Random pinning in a harmonic square tube: the zero-point energy

Atoms of mass 1 on the infinite square tube (four legs, joined by a ring of rungs at every step) have one displacement x each. A site has 2 leg bonds and 2 rung bonds. A bond costs ½K(x_i − x_j)², with K = 2 (leg) and 1 (rung), and each site has a tether x². Independently, with probability 1/3, each tether has its stiffness multiplied by 4.
Bound the quantum ground-state energy per atom, e, with ħ = 1.

Bounds and ranges, including those in percent, are rounded outwards (lower ends down, upper ends up). Gaps and other percentages come from the printed bounds.

Let ξ = 1 or 4 be the factor on a tether's stiffness, so that ξ_k = ⟨ξᵏ⟩ = 2, 6, 22, 86. With D the force-constant matrix in mass-weighted coordinates, e = ½ tr √D per atom. This is 1.383062 to 1.383063 if every ξ = 1, and 1.858487 to 1.858488 if every ξ = 4. It is jointly concave in the ξ's and, as a trace norm, jointly convex in their square roots. By Jensen's inequality, the uniform crystal with ξ = 2 gives e ≤ 1.5600, and that with ξ = 16/9 = ⟨√ξ⟩² gives e ≥ 1.5227. Raising one ξ lowers D^(−1/2), and with it the slope of e in any other, so e is also concave in the probability. Two pure domains thus give e ≥ 2/3 × 1.383062 + 1/3 × 1.858487 ≥ 1.5415.

At most μ₀ = 1 mode per atom can have ω > 0. The moments μ_k = tr Dᵏ per atom are sums over closed walks on the atoms. Staying has the weight (6 + 2ξ)/m, and stepping along a bond −K/m. Using one tether j times brings a factor ξ_j:
μ₁ = 6 + 2ξ₁ = 10
μ₂ = 46 + 24ξ₁ + 4ξ₂ = 118
μ₃ = 396 + 276ξ₁ + 72ξ₂ + 8ξ₃ = 1556
μ₄ = 3656 + 3168ξ₁ + 1024ξ₂ + 80ξ₁² + 192ξ₃ + 16ξ₄ = 22056

Now 2e sums ω over the modes, and μ_k sums ω²ᵏ. By Hölder's inequality, e ≤ ½√(μ₀μ₁) ≤ 1.5812 and e ≥ ½√(μ₁³/μ₂) ≥ 1.4555. Polynomials that are nonnegative for ω ≥ 0 and have no odd power beyond ω, summed over the modes, do better:
(ω − 3)²(ω − 4)²(ω² + 14ω + 61) = ω⁶ − 62ω⁴ + 2245ω² − 8232ω + 8784 ≥ 0, so 16464e ≤ 8784μ₀ + 2245μ₁ − 62μ₂ + μ₃, or e ≤ 1.5473.
ω(ω − 3)²(ω − 4)²(61ω³ + 854ω² + 4309ω + 8232) = 61ω⁸ − 3194ω⁶ + 64621ω⁴ − 762480ω² + 1185408ω ≥ 0, so 2370816e ≥ 762480μ₁ − 64621μ₂ + 3194μ₃ − 61μ₄, or e ≥ 1.5285.

Such polynomials with n double roots need the moments up to μ_2n, and the best roots are Gauss nodes. The moments are exact, from an expansion in the fluctuations of ξ with the listed number of terms.
n | μ_2n/μ_(2n−1) | terms | e ≥ | e ≤ | gap/upper bound | seconds from n − 1 to n
2 | 14.2 | 21 | 1.5318 | 1.5452 | 0.87% | 0.002
3 | 15.4 | 63 | 1.54090 | 1.54312 | 0.14% | 0.002
4 | 16.0 | 178 | 1.54246 | 1.54291 | 0.029% | 0.003
5 | 16.4 | 483 | 1.542787 | 1.542869 | 0.0053% | 0.004
6 | 16.7 | 1271 | 1.542848 | 1.542865 | 0.0011% | 0.008
7 | 16.9 | 3264 | 1.542860 | 1.542864 | 0.00026% | 0.02
In all, 1.542860 ≤ e ≤ 1.542864.

The random mixture lies 0.085% to 0.087% above two pure domains. At other probabilities, with n = 14:
probability | μ₁ | μ₂ | e ≥ | e ≤ | excess over domains
0.1 | 8.6 | 87.2 | 1.431162 | 1.431163 | 0.038% to 0.040%
0.25 | 9.5 | 107 | 1.503051 | 1.503052 | 0.075% to 0.076%
0.5 | 11 | 140 | 1.622231 | 1.622232 | 0.089% to 0.090%
0.75 | 12.5 | 173 | 1.740688 | 1.740689 | 0.060% to 0.061%
0.9 | 13.4 | 192.8 | 1.811443 | 1.811444 | 0.027% to 0.028%